Lowest level of a quantum-well structure with 350 meV barriers

In this cross-section the outer rectangles reach to infinity. The inner columns are 3, 8 and 5 nm wide, and the inner rows, from the top, 8 and 4 nm high.

  1    2   [3]  [4]   5
  6   [7]  [8]  [9] [10]
 11  [12] [13] [14]  15
 16   17  [18]  19   20

Brackets mark the well material, with V = 0 and effective mass m = 0.067. Elsewhere V = 350 meV and m = 0.1. Bound the lowest level E of −∇·c∇ + V in the plane, where c = (38.1/m) meV·nm², and its binding energy below the continuum of the quantum wells. Then bound the probabilities of some well-occupied rectangles.

Bounds, including those on the binding energy and probabilities, are rounded outwards (lower ones down, upper ones up). Gaps, binding energies and the probabilities' ranges come from the printed bounds.

In meV and nm, c = 568.7 in the well and 381.0 outside. Motion along any one column or row costs at least that line's one-dimensional lowest level ε.

line | well widths | ε ≥
column 1, 6, 11, 16 | no well | 350
column 2, 7, 12, 17 | 12 nm | 24.5
column 3, 8, 13, 18 | unbounded | 0
column 4, 9, 14, 19 | unbounded | 0
column 5, 10, 15, 20 | 8 nm | 45.3
row 1, 2, 3, 4, 5 | 13 nm | 21.6
row 6, 7, 8, 9, 10 | unbounded | 0
row 11, 12, 13, 14, 15 | 16 nm | 15.3
row 16, 17, 18, 19, 20 | 8 nm | 45.3

The outermost lines put the continuum's edge between 21.6094 and 21.6095. With ε as the potential along the other axis, and the smaller c throughout, the adiabatic bound is E ≥ 10.2 by columns and 12.1 by rows. Hard walls around a 13 nm strip give E ≤ 568.7×π²/169 ≤ 33.3, too high to show binding.

Hersch's method gives each shared border its own number p, and adds p∫ψ² over that border to the energy on one side and −p∫ψ² on the other, which changes nothing in total. Each rectangle then separates into intervals with these Robin coefficients at their ends (c∂ψ/∂n + pψ = 0), and E is at least the lowest rectangle's level. The table gives each interval's two coefficients and its ground state, with rounded constants and coordinates measured within the rectangle, and adds up the exact levels, each rounded down.

rectangle | x ends: ground state | y ends: ground state | level ≥
1 | (open, −296): exp(0.777x) | (−194, open): exp(−0.509y) | 350 − 230.0 − 98.8 = 21.2
2 | (296, −344): cosh(0.903x + 1.3) | (−82, open): exp(−0.215y) | 350 − 311.1 − 17.7 = 21.2
3 | (344, 30): sin(0.192x + 0.31) | (−22, open): exp(−0.0387y) | 20.8 − 0.9 = 19.9
4 | (−30, 316): sin(0.194(5−x) + 0.34) | (−28, open): exp(−0.0492y) | 21.3 − 1.4 = 19.9
5 | (−316, open): exp(−0.829x) | (−158, open): exp(−0.415y) | 350 − 262.1 − 65.6 = 22.3
6 | (open, −362): exp(0.950x) | (42, 194): sin(0.209(8−y) + 0.39) | 350 − 344.0 + 16.5 = 22.5
7 | (362, −114): sin(0.111x + 0.17) | (48, 82): cos(0.156y − 0.50) | 7.0 + 13.7 = 20.7
8 | (114, 20): cos(0.147x − 0.94) | (48, 22): cos(0.118y − 0.62) | 12.2 + 7.8 = 20.0
9 | (−20, 90): cos(0.125x + 0.27) | (76, 28): cos(0.139y − 0.77) | 8.9 + 10.9 = 19.8
10 | (−90, open): exp(−0.158x) | (284, 158): sin(0.245y + 0.46) | −14.3 + 34.2 = 19.9
11 | (open, −362): exp(0.950x) | (268, −42): sin(0.197y + 0.27) | 350 − 344.0 + 14.7 = 20.7
12 | (362, −116): sin(0.100x + 0.16) | (192, −48): sin(0.161y + 0.44) | 5.6 + 14.6 = 20.2
13 | (116, 44): cos(0.166x − 0.89) | (104, −48): sin(0.0900y + 0.46) | 15.6 + 4.6 = 20.2
14 | (−44, 212): sin(0.142(5−x) + 0.36) | (270, −76): sin(0.122y + 0.25) | 11.3 + 8.4 = 19.7
15 | (−212, open): exp(−0.556x) | (284, −284): exp(0.745y) | 350 − 118.0 − 211.7 = 20.3
16 | (open, −232): exp(0.609x) | (open, −268): exp(0.703y) | 350 − 141.3 − 188.6 = 20.1
17 | (232, −296): cosh(0.779x + 1.1) | (open, −192): exp(0.504y) | 350 − 231.1 − 96.8 = 22.1
18 | (296, 228): sin(0.262x + 0.47) | (open, −104): exp(0.183y) | 39.0 − 19.1 = 19.9
19 | (−228, 210): cosh(0.599(5−x) + 1.6) | (open, −270): exp(0.709y) | 350 − 136.5 − 191.4 = 22.1
20 | (−210, open): exp(−0.551x) | (open, −284): exp(0.745y) | 350 − 115.8 − 211.7 = 22.5

Hence E ≥ 19.7, set by rectangle 14. Subdividing tightens this. Each row below uses the optimal p on its grid for the lower bound, and Rayleigh–Ritz with piecewise biquadratic functions for the upper one. Those end in exponential tails.

parts per inner side | per open side | numbers p | lower | upper | gap/binding | time
1 | 1 | 31 | 20.05 | 23.13 | 410% | 10 ms
2 | 2 | 142 | 20.67 | 20.98 | 41% | 30 ms
4 | 4 | 604 | 20.801 | 20.865 | 8.5% | 90 ms
8 | 8 | 2488 | 20.841 | 20.858 | 2.3% | 0.5 s
16 | 17 | 10676 | 20.8531 | 20.8573 | 0.56% | 3.7 s

It binds by 0.7521 to 0.7564 meV (the table divides by the first), where the adiabatic bound allows 9.6 and the certificate 2.0.

Add a potential ±v where the ground state has probability P. As a trial state it gives E(±v) ≤ E ± vP, so with E ≤ 20.8573, Hersch's lower bounds on E(+v) and E(−v) confine P.

place | v | E(+v) ≥ | E(−v) ≥ | proved range of P | best trial state
3 | 0.5 | 21.0250 | 20.6479 | 33.5% to 41.9% | 37.9%
8 | 1 | 21.0387 | 20.6251 | 18.1% to 23.3% | 20.6%
4 | 1 | 21.0144 | 20.6585 | 15.7% to 19.9% | 17.9%
9 | 2 | 21.0418 | 20.6170 | 9.2% to 12.1% | 10.6%
the barrier | 5 | 20.8963 | 20.7862 | 0.7% to 1.5% | 1.1%